Densest packings on the garnet lattice that avoid given separations

The infinite garnet lattice has sites (0,2,−3), (−1,0,−2), (3,0,−2), (0,−2,−1), (2,−3,0), (−2,−1,0), (2,1,0), (−2,3,0), (0,2,1), (−3,0,2), (1,0,2), (0,−2,3), repeated with periods (4,4,4), (4,−4,4) and (−4,4,4), with metric R² = x² + y² + z². Each site has an occupation n = 0 or 1. Pairs fall into symmetry classes, and no two particles may form a pair of an excluded class.

class | R² | example | pairs per site
1 | 6 | (2,1,0) to (0,2,1) | 2
2 | 14 | (−2,−1,0) to (0,2,1) | 4
3 | 16 | (2,−3,0) to (2,1,0) | 1
4 | 20 | (−2,−1,0) to (2,1,0), ends share no class-1 neighbours | 2
4′ | 20 | (2,1,0) to (−2,3,0), ends share 1 class-1 neighbour | 2
5 | 22 | (−2,3,0) to (1,0,2) | 2
6 | 30 | (2,1,0) to (−3,0,2) | 4
7 | 32 | (4,−2,1) to (0,2,1) | 2

Bound the greatest density θ of this hard-core gas, over all configurations, when the excluded classes are {1, 2, 3, 4, 4′}, {1, 2, 3, 4, 4′, 5}, {1, 2, 3, 4, 4′, 5, 6} or {1, 2, 3, 4, 4′, 5, 6, 7}.

An inequality that holds in every state of a small cluster can be averaged over all the cluster's symmetry images. That makes it a linear constraint on θ = ⟨n⟩ in any configuration, periodic or not. Below, a, b, c, … are the values on a cluster's sites, in order, and brackets give the classes of their pairs.

Excluding {1, 2, 3, 4, 4′}.
On the pair a (2,1,0), b (0,2,1) [excluded], ⟨(1−a)(1−b)⟩ = 1 − 2θ ≥ 0. Hence θ ≤ 1/2.
On the equilateral triangle a (2,1,0), b (0,2,1), c (1,0,2) [all pairs excluded], only one particle fits, so 1 − 3θ ≥ 0. Hence θ ≤ 1/3.
On a cluster of 22 sites, optimized weights (not listed), checked on all 430 allowed states, give 13 − 88θ ≥ 0. Hence θ ≤ 13/88.
With particles only at (−1,0,−10), (3,4,−6), (2,−5,−4), (−2,1,−4), (−1,8,−2), (0,−10,−1), (−2,−5,0), (2,1,0), (4,6,1), (2,−5,4), (−2,1,4), (0,10,5), (1,4,6), (0,−2,7), with periods (8,0,0), (4,12,12), (4,12,−12) (108-site cell, space group C2), θ = 7/54, which is 43/2376 short.

Excluding {1, 2, 3, 4, 4′, 5}.
On a (0,2,−3), b (−1,0,−2), c (3,0,−2), d (1,4,−2), e (0,−2,−1), f (4,2,−1), g (2,−3,0), k (−2,−1,0), l (2,1,0), m (−2,3,0), o (4,−2,1), p (0,2,1), r (−3,0,2), s (1,0,2), t (−1,4,2), u (3,4,2), v (0,−2,3), w (4,2,3), β (2,−1,4), γ (−2,1,4), ζ (2,3,4), add these lines, whose means follow the arrows:
  u + w + ζ − (a + g + r) − 2(d + o + γ) − 4(c + m + v) − 7(b + e + k) − 8(l + p + s) → −63θ
  4(bv + ck + em) + as + gp + lr − 2(cw + mu + vζ) − 3(at + fg + rβ) → 0, in a further class 6, with R² = 30
  2(ds + lγ + op) − (bt + cu + ef + kβ + mζ + vw) → 0, in a further class 7, with R² = 32
  2(bo + cm + cv + dk + eγ + mv) − (ag + ar + gr) − 3(au + gw + rζ) → 0, in a further class 8, with R² = 38
  bγ + de + ko − (dζ + ou + wγ) → 0, in a further class 8′, with R² = 38
Over 302 allowed states the least sum is −8, so 8 − 63θ ≥ 0. Hence θ ≤ 8/63.
With particles only at (0,2,−3), (6,−5,0), (−6,5,0), (5,0,2), (−1,4,2), (0,−2,3), with periods (4,4,4), (−4,12,−4), (−4,−4,12) (48-site cell, space group R-3c), θ = 1/8, which is 1/504 short.

Excluding {1, 2, 3, 4, 4′, 5, 6}.
On a (0,2,−3), b (−1,0,−2), c (0,−2,−1), d (−4,2,−1), e (−2,−1,0), f (2,1,0), g (−2,3,0), k (0,2,1), l (−3,0,2), m (1,0,2), o (−1,4,2), p (−2,1,4), add:
  −(a + b + e + f + g + k + l + m + o) → −9θ
  bo − cd → 0, in class 7
  al − cp → 0, in class 8
Over 23 allowed states the least sum is −1, so 1 − 9θ ≥ 0. Hence θ ≤ 1/9.
With particles only where z ≡ 1 mod 6 (36-site cell, space group I4₁/acd), θ = 1/9 is attained.

Excluding {1, 2, 3, 4, 4′, 5, 6, 7}.
On a (2,−1,−4), b (4,−2,−3), c (1,−4,−2), d (−1,0,−2), e (3,0,−2), f (0,−2,−1), g (4,2,−1), k (2,−3,0), l (−2,−1,0), m (2,1,0), o (4,−2,1), p (0,2,1), r (1,0,2), s (5,0,2), t (0,−2,3), add:
  a − (c + d + e + f + g + k + l + m + o + r + t) → −10θ
  do + et − 2ap → 0, in class 8
  lo − ar → 0, in class 8′
  cg + gl − 2as → 0, in a further class 9, with R² = 46
  gt − bp → 0, in a further class 10, with R² = 48
Over 35 allowed states the least sum is −1, so 1 − 10θ ≥ 0. Hence θ ≤ 1/10.
With particles only at (0,2,−3), (2,−3,0), (6,3,0), (−3,0,2), (0,6,3), (3,0,6), with periods (8,0,−8), (0,8,−8), (4,4,12) (60-site cell, space group R-3c), θ = 1/10 is attained.

excluded classes | sites in the largest cluster that the bound uses | upper bound | packing's density | gap relative to that density
{1, 2, 3, 4, 4′} | 22 | 13/88 | 7/54 | 14%
{1, 2, 3, 4, 4′, 5} | 21 | 8/63 | 1/8 | 1.6%
{1, 2, 3, 4, 4′, 5, 6} | 12 | 1/9 | 1/9 | 0
{1, 2, 3, 4, 4′, 5, 6, 7} | 15 | 1/10 | 1/10 | 0